9 repelling beads joined by 11 springs

Classical beads a to i move in a plane. Each of the springs ab, ag, bc, bh, cd, de, di, ef, ei, fg, gh has the energy r²/2, and each of the 36 pairs of beads adds −ln r, r being their distance. Springs can cross. Enclose the lowest energy E₀.

Bounds are rounded outwards (lower ones down, upper ones up), the best c down, and energies in other dimensions up. Unless stated otherwise, gaps come from the printed bounds.

For any w > 0, −ln r ≥ m(w) − wr²/2 with m = (1 + ln w)/2, and equality at w = 1/r². Giving each pair a weight w leaves Σ m(w) plus a quadratic form in the positions, with the matrix Ω = L − L(w), where L is the springs' graph Laplacian and L(w) that of the weights. So Ω ⪰ 0 proves E₀ ≥ Σ m(w).

Equal weights. The degrees are 2, 3, 2, 3, 3, 2, 3, 2, 2, and det(λ − L) = λ(λ − 2)²(λ³ − 9λ² + 22λ − 9)(λ³ − 9λ² + 24λ − 17). Its lowest nonzero root, 0.50914, must cover the eigenvalue 9w of L(w), so w = 0.05657 (rounded down) and E₀ ≥ −33.71.

Paths. There are 11, 12, 11, 2 pairs at graph distances D = 1, 2, 3, 4. Try w = c/D². By Cauchy–Schwarz a pair's r² is at most D times the sum of r² along a shortest path, so it loads each spring there by c/D, shared equally among such paths. The loads, divided by c, are
bc cd ef fg: 1 + 3/2 + 5/3 + 1/4 = 4.4167
de: 1 + 2/2 + 3/3 = 3
ab ag bh gh: 1 + 2/2 + 2/3 + (1/2)/4 = 2.7917
di ei: 1 + 1/2 + 1/3 + 1/4 = 2.0833
Loads up to 1 keep Ω ⪰ 0, so c ≈ 0.2264. The unrounded c gives m ≈ −0.2427, −0.9358, −1.3413, −1.6290 and E₀ ≥ −31.92. Testing Ω directly allows c = 0.301, for −26.79.

Free weights. E is convex in the Gram matrix of the beads, so its minimum in 8 dimensions is easy to find, and its unrounded distances give the best w, here rounded down.
pairs | D | r | w | m | r in 2D
ab ag bh gh | 1 | 1.561 | 0.41 | 0.0542 | 1.16–1.90
bc fg | 1 | 2.299 | 0.189 | −0.3330 | 2.30
cd ef | 1 | 2.208 | 0.205 | −0.2924 | 2.20
de | 1 | 1.429 | 0.489 | 0.1423 | 1.42
di ei | 1 | 1.394 | 0.514 | 0.1672 | 1.39
ac af ch fh | 2 | 3.570 | 0.0784 | −0.7730 | 3.44–3.91
ah | 2 | 1.471 | 0.461 | 0.1128 | 1.09
bd eg | 2 | 4.267 | 0.0549 | −0.9511 | 4.26
bg | 2 | 2.144 | 0.217 | −0.2639 | 2.09
ce df | 2 | 3.080 | 0.105 | −0.6269 | 3.05
ci fi | 2 | 3.597 | 0.0773 | −0.7800 | 3.58
ad ae dh eh | 3 | 5.217 | 0.0367 | −1.1525 | 5.29–5.44
be dg | 3 | 4.612 | 0.047 | −1.0288 | 4.60
bf cg | 3 | 3.493 | 0.0819 | −0.7511 | 3.45
bi gi | 3 | 5.553 | 0.0324 | −1.2148 | 5.55
cf | 3 | 3.226 | 0.096 | −0.6717 | 3.17
ai hi | 4 | 6.355 | 0.0247 | −1.3505 | 6.51
Ω has the diagonal 0.464, 1.558, 1.089, 1.512, 1.512, 1.089, 1.558, 0.464, 0.703, and exact elimination finds only the positive pivots 0.464, 0.808, 0.449, 0.369, 1.27, 0.02, 0.005, 0.0006. So E₀ ≥ −22.49. Weights of 14 digits (<0.01 s) give −22.47, and with the best of 150 descents in 2D,
−22.47 ≤ E₀ ≤ −22.09.

Relative to the spring energy, which the virial theorem fixes at 18, the gap is 65% with equal weights, 55% with paths, 26% with the best c and 2.1% with free weights. The relaxed optimum spans 3 dimensions (numerically), with Σx² = 46.4, 8.52, 1.08 along its principal axes. The trial has Σx² = 48.3, 8.80. Of the gap, from unrounded values, 7.9% is the quadratic form Ω, and the tangents lose 92.1%, led by the rows of ab (64.3%), ah (20.6%) and ac (5.4%). The best energies found in 1D (−18.06) and in 3D (−22.46) obey the same bound.